Certified correlations of the spin-½ Heisenberg dimerized J₁–J₂ chain

Each cell n ∈ ℤ has spins aₙ and bₙ of length ½ (ħ = 1), and

H = Σₙ [aₙ·bₙ + 0.75 bₙ·aₙ₊₁ + 1.5 (aₙ·aₙ₊₁ + bₙ·bₙ₊₁)].

Bound the mean of O = bₙ·aₙ₊₂, averaged over n, in every ground state, and then other correlations.

Bounds, including those on probabilities, are rounded outwards (lower ones down, upper ones up). Widths and probabilities come from the printed bounds.

The spectrum of O runs from −0.75 to 0.25. A matrix-product state of bond dimension χ = 48 has energy at most U = −1.3972 per cell. A ground state of H is a trial state for H + tΣₙO, so if that operator's energy is at least L(t), then t⟨O⟩ ≥ L(t) − U.

For t = 1, that operator is the sum of the translates of

K = −0.1 a₁·b₁ + 0.6 a₂·b₂ + 0.5 a₃·b₃ − 0.2 b₁·a₂ + 0.4 b₂·a₃ + 0.55 b₃·a₄ + 0.15 a₁·a₂ + 0.75 a₂·a₃ + 0.6 a₃·a₄ + 0.75 b₁·b₂ + 0.75 b₂·b₃ + 0.4 b₁·a₃ + 0.6 b₂·a₄.

The sectors of K begin at −1.7185 for total spin ½, −1.688 for 3/2, −0.490 for 5/2 and 1.4375 for 7/2. So ⟨O⟩ ≥ (−1.719 + 1.3972)/1 ≥ −0.322.

Averaged over translations, any state's density matrix on the consecutive sites b₁, a₂, b₂, a₃, b₃, a₄, b₄, a₅, b₅, a₆ (written b₁…a₆) has equal marginals on its first and last eight spins. Minimizing the energy over all such matrices, at round values of t picked with hindsight from the optimization below, gives:

t | L(t) | ⟨O⟩
−1 | −1.514 | ≤ 0.117
−0.5 | −1.443 | ≤ 0.092
−0.2 | −1.4298 | ≤ 0.163
0.2 | −1.4595 | ≥ −0.312
0.5 | −1.510 | ≥ −0.226
1 | −1.635 | ≥ −0.238

With t optimized for each side, and shown rounded, the interval closes as follows. Each row rests on separate certificates, which are not printed. Widths are fractions of the operator's spectral range.

best cluster tried of each length, by L(0) | L(0) | best t (lower, upper) | ⟨O⟩ | width | time
a₁…a₃ | −1.881 | 3.06, −23 | −0.500 to 0.249 | 75% | 0.05 s
a₁…b₃ | −1.540 | 3.57, −3.8 | −0.493 to 0.242 | 74% | 0.06 s
a₁…a₄ | −1.526 | 1.1, −1.14 | −0.321 to 0.198 | 52% | 0.07 s
a₁…b₄ | −1.526 | 1.1, −1.25 | −0.321 to 0.182 | 50% | 0.1 s
a₁…a₅ | −1.467 | 0.877, −0.78 | −0.258 to 0.135 | 39% | 0.2 s
b₁…a₆ | −1.439 | 0.6078, −0.503 | −0.223 to 0.090 | 31% | 1 s

Without any U, b₁…a₆ allows −0.75 to 0.25; with U = −0.812 (χ = 1), −0.585 to 0.25; with U = −1.117 (χ = 2), −0.452 to 0.25; with U = −1.352 (χ = 4), −0.283 to 0.160; with U = −1.3876 (χ = 8), −0.238 to 0.108.

The same method bounds other means. The last two columns, from the density matrix that gives L(0) and from the trial state, are uncertified.

operator | spectral range | proved on b₁…a₆ | width | at L(0) | trial state
aₙ·bₙ | 1 | −0.395 to 0.051 | 45% | −0.178 | −0.270
bₙ·aₙ₊₁ | 1 | −0.104 to 0.219 | 32% | 0.106 | 0.142
aₙ·aₙ₊₁ | 1 | −0.468 to −0.381 | 8.7% | −0.447 | −0.411
aₙ·bₙ₊₁ | 1 | −0.051 to 0.228 | 28% | 0.127 | 0.181
bₙ·aₙ₊₂ | 1 | −0.223 to 0.090 | 31% | −0.076 | −0.082
aₙ·aₙ₊₂ | 1 | 0.107 to 0.244 | 14% | 0.197 | 0.161
aₙ·bₙ₊₂ | 1 | −0.254 to 0.070 | 32% | −0.102 | −0.155
bₙ·aₙ₊₃ | 1 | −0.100 to 0.190 | 29% | 0.085 | 0.060
aₙ·aₙ₊₃ | 1 | −0.351 to −0.058 | 29% | −0.212 | −0.118

These averages over n have consequences. The spins aₙ and aₙ₊₁ are entangled for at least some n, as −0.381 < −0.25, the limit for separable states, and form a singlet with mean probability 63.1 to 71.8%. The signs of ⟨aₙ·bₙ⟩, ⟨bₙ·aₙ₊₁⟩, ⟨aₙ·bₙ₊₁⟩, ⟨bₙ·aₙ₊₂⟩, ⟨aₙ·bₙ₊₂⟩ and ⟨bₙ·aₙ₊₃⟩ stay open.